At which order in the interaction does each density-matrix bound fail? Cyclopropenone (C₃H₂O), (8e, 8o)

The model geometry is planar C2v, with these bond lengths in Å: C1–O 1.19; C1–C2, C1–C3 1.43; C2–C3 1.35; C2–H1, C3–H2 1.07. Angle: H1–C2–C1 153°. H is the Coulomb Hamiltonian of 8 electrons in the 8 active orbitals of a ¹A₁ CASSCF/cc-pVDZ solution, with 10 inner orbitals (7 a₁, 3 b₂) kept full. The orbitals listed are the canonical Hartree–Fock orbitals of this H. This finite model is defined by its integrals in double precision, and its lower bounds say nothing about the continuum.

Orbitals (C2v labels; main atomic weights):
1 (a₁): σ(C–H); H 1s 41%, C2/C3 2p 35%
2 (b₂): σ(C–H); H 1s 43%, C2/C3 2p 37%
3 (b₁): π(C–O, C–C); C1 2p 38%, O 2p 34%
4 (b₁): π(C2–C3); C2/C3 2p 59%, O 2p 40%
5 (a₂): π*(C2–C3); C2/C3 2p 100%
6 (b₁): π*(C–O, C–C); C1 2p 57%, O 2p 25%
7 (a₁): σ*(C–H); H 1s 56%, C2/C3 2s 23%
8 (b₂): σ*(C–H); H 1s 55%, C2/C3 2p 23%

The determinant Φ with occupations |22220000⟩ lies at −189.5463 hartree. E is H's lowest singlet eigenvalue, in millihartree (mEh) from there, and −E will be called the correlation energy. Now let F be Φ's Fock operator and H(λ) = F + λ(H − F), with integrals again in double precision. E(λ) is its lowest singlet eigenvalue minus ⟨Φ|H(λ)|Φ⟩. How do the lower bounds on E(λ)/λ² depend on λ?

Energy bounds are rounded outwards (lower ones down, upper ones up). The gaps and percentages that follow come from the printed numbers.

⟨H⟩ is linear in the one- and two-electron density matrices (the moments), so its minimum under conditions that every state obeys is a lower bound, here certified in interval arithmetic. The minimizing moments are called the optimum. With annihilators a, occupations n = a†a and their total N, ⟨B†B⟩ ≥ 0 for any linear combination B of monomials aa (D), a†a† (Q) or a†a (G). For aaa (T1) or a†aa (T2), the three-electron terms cancel in ⟨B†B + BB†⟩ ≥ 0. The moments are spin-invariant, and obey the sum rules ⟨X(N − 8)⟩ = ⟨XS_z⟩ = 0 for X = 1 or a†a.

The orbital energies are −756, −745, −576, −408, 201, 397, 653, 705 mEh. As λ → 0, E/λ² tends to the MP2 energy. In it, moving electrons i,j → a,b gives −c(x² + y² − xy)/Δ, with the repulsion integrals x = (i,a|j,b) and y = (i,b|j,a), the rise Δ in orbital energies, and c = 1, 2 or 4 orderings of the indices. The largest terms are:
1,2 → 7,8: (1,7|2,8) = −87 and (1,8|2,7) = −77, so −4×(87² + 77² − 87×77)/2859 = −9.5
4,4 → 6,6: (4,6|4,6) = 100, so −100²/1610 = −6.2
4,4 → 5,5: (4,5|4,5) = 83, so −83²/1218 = −5.7
3,3 → 6,6: (3,6|3,6) = 105, so −105²/1946 = −5.7
3,4 → 5,5: (3,5|4,5) = −60, so −2×60²/1386 = −5.2
3,4 → 6,6: (3,6|4,6) = 62, so −2×62²/1778 = −4.3
1,1 → 7,7: (1,7|1,7) = 88, so −88²/2818 = −2.7
From unrounded integrals, all terms add up to −53.39 (uncertified).

Bounds on E/λ², from above by the numerically exact full-CI state Ψ, with each gap as a share of that correlation energy. Pauli caps each spin orbital at one electron, and – was not solved. At λ = 2, the lowest state is no longer one that resembles Φ.
λ | weight of Φ | upper | D+Pauli | DQ | DG | DQG | DQG+T1 | DQG+T1+T2
1/32 | 0.99997 | −53.979 | −67427 (124813%) | −179.8 (233%) | −59.81 (11%) | −57.10 (5.8%) | −54.511 (0.99%) | –
1/16 | 0.99989 | −54.582 | −34065 (62311%) | −178.9 (228%) | −60.51 (11%) | −57.76 (5.8%) | −55.109 (0.97%) | –
1/8 | 0.9995 | −55.8330 | −17352 (30978%) | −177.2 (217%) | −61.97 (11%) | −59.15 (5.9%) | −56.351 (0.93%) | −55.8333 (0.00054%)
1/4 | 0.9979 | −58.5265 | −8945 (15184%) | −174.6 (198%) | −65.18 (11%) | −62.15 (6.2%) | −59.033 (0.87%) | −58.5277 (0.0021%)
1/2 | 0.9895 | −64.8493 | −4683 (7121%) | −171.4 (164%) | −72.91 (12%) | −69.31 (6.9%) | −65.372 (0.81%) | −64.8568 (0.012%)
1 | 0.929 | −83.4021 | −2504 (2902%) | −192.5 (131%) | −96.35 (16%) | −90.81 (8.9%) | −84.243 (1.0%) | −83.4678 (0.079%)
2 | 0.000 | −194.667 | −1535 (689%) | −1090 (460%) | −211.51 (8.7%) | −203.02 (4.3%) | −196.105 (0.74%) | −195.081 (0.21%)
−1/2 | 0.9950 | −45.5139 | −6963 (15199%) | −244.8 (438%) | −50.30 (11%) | −48.31 (6.1%) | −46.193 (1.5%) | −45.5172 (0.0073%)
−1 | 0.985 | −39.7280 | −4249 (10595%) | −1629 (4000%) | −44.13 (11%) | −42.77 (7.7%) | −40.643 (2.3%) | −39.7437 (0.040%)
seconds at λ = 1 | – | – | 0.05 | 0.06 | 0.1 | 0.1 | 0.3 | 1.3

If a gap in E goes as λᵖ, then doubling λ multiplies the gap in E/λ² by 2ᵖ⁻².
conditions | λ | p
D+Pauli | 1/32 to 1/16 | 2 + log₂(34010.418/67373.021) = 1.0
DQ | 1/32 to 1/16 | 2 + log₂(124.318/125.821) = 2.0
DG | 1/32 to 1/16 | 2 + log₂(5.928/5.831) = 2.0
DQG | 1/32 to 1/16 | 2 + log₂(3.178/3.121) = 2.0
DQG+T1 | 1/32 to 1/16 | 2 + log₂(0.527/0.532) = 2.0
DQG+T1+T2 | 1/2 to 1 | 2 + log₂(0.0657/0.0075) = 5.1
To judge by these couplings: D+Pauli fails already at first order; DQ, DG, DQG and DQG+T1 get the second-order (MP2) term wrong; DQG+T1+T2 has an error that falls much faster than λ².

An eigenvalue is the least value of a condition's mean square over B with coefficients of norm 1. These are uncertified, like the moments below (– if above −10⁻⁵).
λ | 1/8 | 1/4 | 1/2 | 1 | 2 | −1/2 | −1
G at the DQ optimum | −0.0057 | −0.023 | −0.088 | −0.62 | −2.8 | −0.13 | −3.0
T1 at the DQG optimum | −0.00005 | −0.00020 | −0.00090 | −0.0056 | −0.073 | −0.00048 | −0.0019
T2 at the DQG optimum | −0.00007 | −0.00031 | −0.0016 | −0.011 | −0.12 | −0.0012 | −0.0036

At λ = 1/4, the DQ optimum violates G, for example on orbital 6 [π*(C–O, C–C)]. For B = a†₆↑a₆↓, B†B = (1−n₆↑)n₆↓ = n₆↓ − n₆↑n₆↓ has the rounded mean 0.0000 in Ψ, but −0.0017 in that optimum.

At λ = 1/4, the DQG optimum violates T1, for example on orbitals 3 [π(C–O, C–C)], 4 [π(C2–C3)] and 6 [π*(C–O, C–C)]. For B = a₆↓a₄↑a₃↑ (braces are anticommutators), {B†, B} = n₃↑n₄↑n₆↓ + (1−n₃↑)(1−n₄↑)(1−n₆↓) = 1 − n₃↑ − n₄↑ − n₆↓ + n₃↑n₄↑ + n₃↑n₆↓ + n₄↑n₆↓ has the mean 0.00001 in Ψ, but −0.00006 in that optimum.

At λ = 1/4, the DQG optimum violates T2, for example on orbitals 1, 2 [σ(C–H)], 4 [π(C2–C3)] and 7, 8 [σ*(C–H)]. Take B₁ = a†₄↓a₈↓a₂↑ and B₂ = a†₄↓a₇↓a₁↑.
rounded mean of | Ψ | DQG
{B₁†, B₁} = n₂↑(1−n₄↓)n₈↓ + (1−n₂↑)n₄↓(1−n₈↓) = n₄↓ − n₂↑n₄↓ + n₂↑n₈↓ − n₄↓n₈↓ | 0.000176 | 0.000138
{B₂†, B₂} = n₁↑(1−n₄↓)n₇↓ + (1−n₁↑)n₄↓(1−n₇↓) | 0.000164 | 0.000008
{B₁†, B₂} = [(1−n₄↓) + n₄↓]a†₂↑a†₈↓a₇↓a₁↑ = a†₂↑a†₈↓a₇↓a₁↑ | 0.000127 | 0.000102
In the last column the cross term's size exceeds the Cauchy–Schwarz limit √(0.000138×0.000008) = 0.000033. For B = B₁ − B₂, ⟨B†B + BB†⟩ = 0.000138 + 0.000008 − 2×0.000102 = −0.000058, against 0.000086 in Ψ.

At λ = 2, the DQ optimum violates G, for example on orbitals 4 [π(C2–C3)], 6 [π*(C–O, C–C)] and 8 [σ*(C–H)]. Take B₁ = a†₈↑a₆↑ and B₂ = a†₈↑a₄↑.
rounded mean of | Ψ | DQ
B₁†B₁ = n₆↑(1−n₈↑) = n₆↑ − n₆↑n₈↑ | 0.361 | −0.062
B₂†B₂ = n₄↑(1−n₈↑) = n₄↑ − n₄↑n₈↑ | 0.402 | −0.094
B₁†B₂ = (1 − n₈↑)a†₆↑a₄↑ | −0.114 | −0.578
The last column's −0.094 for B₂ is already impossible, and the cross term makes it worse. For B = B₁ + B₂, ⟨B†B⟩ = −0.062 − 0.094 − 2×0.578 = −1.312, against 0.535 in Ψ.

At λ = −1, the DG optimum violates Q, for example on orbitals 3 [π(C–O, C–C)], 4 [π(C2–C3)], 5 [π*(C2–C3)] and 6 [π*(C–O, C–C)]. Take B₁ = a†₆↑a†₆↓, B₂ = a†₅↑a†₅↓, B₃ = a†₄↑a†₄↓ and B₄ = a†₃↑a†₃↓.
rounded mean of | Ψ | DG
B₁†B₁ = (1−n₆↑)(1−n₆↓) = 1 − n₆↑ − n₆↓ + n₆↑n₆↓ | 0.9947 | 0.9943
B₂†B₂ = (1−n₅↑)(1−n₅↓) = 1 − n₅↑ − n₅↓ + n₅↑n₅↓ | 0.9938 | 0.9932
B₃†B₃ = (1−n₄↑)(1−n₄↓) = 1 − n₄↑ − n₄↓ + n₄↑n₄↓ | 0.0046 | 0.0053
B₄†B₄ = (1−n₃↑)(1−n₃↓) = 1 − n₃↑ − n₃↓ + n₃↑n₃↓ | 0.0021 | 0.0033
B₁†B₂ = a₆↓a₆↑a†₅↑a†₅↓ = a†₅↑a†₅↓a₆↓a₆↑ | 0.0019 | 0.0021
B₁†B₃ = a₆↓a₆↑a†₄↑a†₄↓ = a†₄↑a†₄↓a₆↓a₆↑ | 0.0474 | 0.0502
B₁†B₄ = a₆↓a₆↑a†₃↑a†₃↓ = a†₃↑a†₃↓a₆↓a₆↑ | 0.0407 | 0.0460
B₂†B₃ = a₅↓a₅↑a†₄↑a†₄↓ = a†₄↑a†₄↓a₅↓a₅↑ | 0.0482 | 0.0499
B₂†B₄ = a₅↓a₅↑a†₃↑a†₃↓ = a†₃↑a†₃↓a₅↓a₅↑ | 0.0209 | 0.0233
B₃†B₄ = a₄↓a₄↑a†₃↑a†₃↓ = a†₃↑a†₃↓a₄↓a₄↑ | 0.0030 | 0.0021
For B = B₁ + B₂ − 11B₃ − 10B₄, the last column gives ⟨B†B⟩ = 0.9943 + 0.9932 + 121×0.0053 + 100×0.0033 + 2×0.0021 − 22×0.0502 − 20×0.0460 − 22×0.0499 − 20×0.0233 + 220×0.0021 = −0.1632, against 0.0837 in Ψ.

The DQ gap is 8.4 times the DG gap with repulsion (λ = 1), and 361 times it with attraction (λ = −1).